The order of the levels of a sum of two powers

In the continuum in three dimensions, H = −∇² + V(r) (ħ = 1, mass ½), with V(r) = r^(3/2) − 0.2/r. A level's label starts with its number of radial nodes plus one. In what order do the lowest levels come, and how short a proof does each step have?

Bounds are rounded outwards (lower ones down, upper ones up), and each staircase's heights away from the curve that it bounds, sometimes with an extra margin. Gaps between levels come from the printed numbers.

At a fixed energy ε, w = √r times the radial function obeys w″ = Qw in the variable ln r, with Q = (ℓ + ½)² + r²(V − ε). By Sturm's theorem its zeros count the sector's levels below ε, and raising Q can only remove zeros. So a staircase above Q can prove that one level is below ε, and a staircase below Q that the next is above. The table lists consecutive levels from a validated integration, with the running number of states, not counting spin. It then gives the uncertified kinetic energy, the gap to the next level, between the middles of their intervals and relative to the lower one's kinetic energy, a separating ε, and the fewest steps found for the two staircases, with at most 60 each and round radii.

level | E between | states | ⟨T⟩ | gap | ε | steps
1s | 2.503 and 2.504 | 1 | 1.22 | 133% | 3.3 | 7 + 3
1p | 4.120 and 4.121 | 4 | 1.86 | 70% | 4.8 | 7 + 11
2s | 5.429 and 5.430 | 5 | 2.44 | 7.1% | – | none found
1d | 5.603 and 5.604 | 10 | 2.47 | 51% | 6 | 11 + 7
2p | 6.854 and 6.855 | 13 | 3.02 | 5.3% | – | none found
1f | 7.014 and 7.015 | 20 | 3.07 | 35% | 7.3 | 14 + 15
3s | 8.093 and 8.094 | 21 | 3.56 | 3.6% | – | none found
2d | 8.220 and 8.221 | 26 | 3.59 | 4.3% | – | none found
1g | 8.375 and 8.376 | 35 | 3.64 | – | – | –

Two of these pairs of staircases are written out below. On a step of height ±k², let a be k times its length in ln r. Then y = w′/w becomes k(y + k tanh a)/(k + y tanh a) for +k², and k(y − k tan a)/(k + y tan a) for −k². A finite first step starts w at y = k, and the last step adds a zero if it's entered with y < −k. A wall is an infinitely high step, which starts w at zero or ends the count. Each row gives the radius where a step ends, its height (proved in interval arithmetic), a, the new y and the zeros so far. The proof itself uses unrounded a and y.

For 1p < 4.8, Q = 2.25 − 0.2r − 4.8r² + r^(7/2), and a staircase above Q must give at least one zero:
r | height | a | y | zeros
0.76 | 2.26 | – | 1.503 | 0
1.1 | −0.29 | 0.1991 | 0.8921 | 0
1.45 | −2.38 | 0.4262 | 0.1518 | 0
2.4 | −4.46 | 1.064 | −3.235 | 0
2.85 | 1.78 | 0.2293 | −6.468 | 0
3.6 | 27.85 | 1.233 | 59.90 | 1
∞ | wall | – | – | 1

For 2s > 4.8, Q = 0.25 − 0.2r − 4.8r² + r^(7/2), and a staircase below Q must give at most one zero:
r | height | a | y | zeros
0.125 | 0.15 | – | 0.3873 | 0
0.24 | −0.07 | 0.1726 | 0.2718 | 0
0.36 | −0.42 | 0.2628 | 0.08760 | 0
0.49 | −0.92 | 0.2957 | −0.1991 | 0
0.64 | −1.64 | 0.3420 | −0.6933 | 0
0.81 | −2.59 | 0.3791 | −1.611 | 0
1.05 | −4.07 | 0.5235 | −5.149 | 0
2.6 | −8.05 | 2.573 | −1.543 | 1
3 | −4.38 | 0.2995 | −2.835 | 1
3.5 | 3.21 | 0.2762 | −4.100 | 1
∞ | 20.96 | – | k ≈ 4.578 | 1

For 1f < 7.3, Q = 12.25 − 0.2r − 7.3r² + r^(7/2), and a staircase above Q must give at least one zero:
r | height | a | y | zeros
1.05 | 12.26 | – | 3.501 | 0
1.35 | 5.18 | 0.5720 | 2.606 | 0
1.55 | 1.54 | 0.1714 | 2.076 | 0
1.75 | −0.96 | 0.1189 | 1.563 | 0
1.9 | −3.36 | 0.1507 | 1.138 | 0
2.1 | −5.02 | 0.2242 | 0.5616 | 0
2.3 | −6.94 | 0.2397 | −0.07809 | 0
2.85 | −8.37 | 0.6203 | −2.187 | 0
3.1 | −6.07 | 0.2072 | −3.325 | 0
3.4 | −0.34 | 0.05386 | −4.847 | 0
3.7 | 9.01 | 0.2538 | −6.849 | 0
4.1 | 28.28 | 0.5459 | −11.70 | 0
5 | 108.26 | 2.065 | 18.29 | 1
∞ | wall | – | – | 1

For 3s > 7.3, Q = 0.25 − 0.2r − 7.3r² + r^(7/2), and a staircase below Q must give at most two zeros:
r | height | a | y | zeros
0.125 | 0.1 | – | 0.3162 | 0
0.205 | −0.1 | 0.1564 | 0.2301 | 0
0.285 | −0.4 | 0.2084 | 0.08945 | 0
0.37 | −0.8 | 0.2335 | −0.1204 | 0
0.47 | −1.4 | 0.2831 | −0.4787 | 0
0.58 | −2.2 | 0.3119 | −1.068 | 0
0.7 | −3.2 | 0.3364 | −2.141 | 0
0.89 | −5.1 | 0.5423 | −8.165 | 0
1.5 | −12.4 | 1.838 | 0.4956 | 1
1.8 | −16 | 0.7293 | −2.772 | 1
3.2 | −21.3 | 2.655 | −0.2528 | 2
3.6 | −16.6 | 0.4799 | −2.452 | 2
4 | −6.6 | 0.2707 | −4.306 | 2
4.5 | 10.6 | 0.3835 | −6.034 | 2
∞ | 44.8 | – | k ≈ 6.693 | 2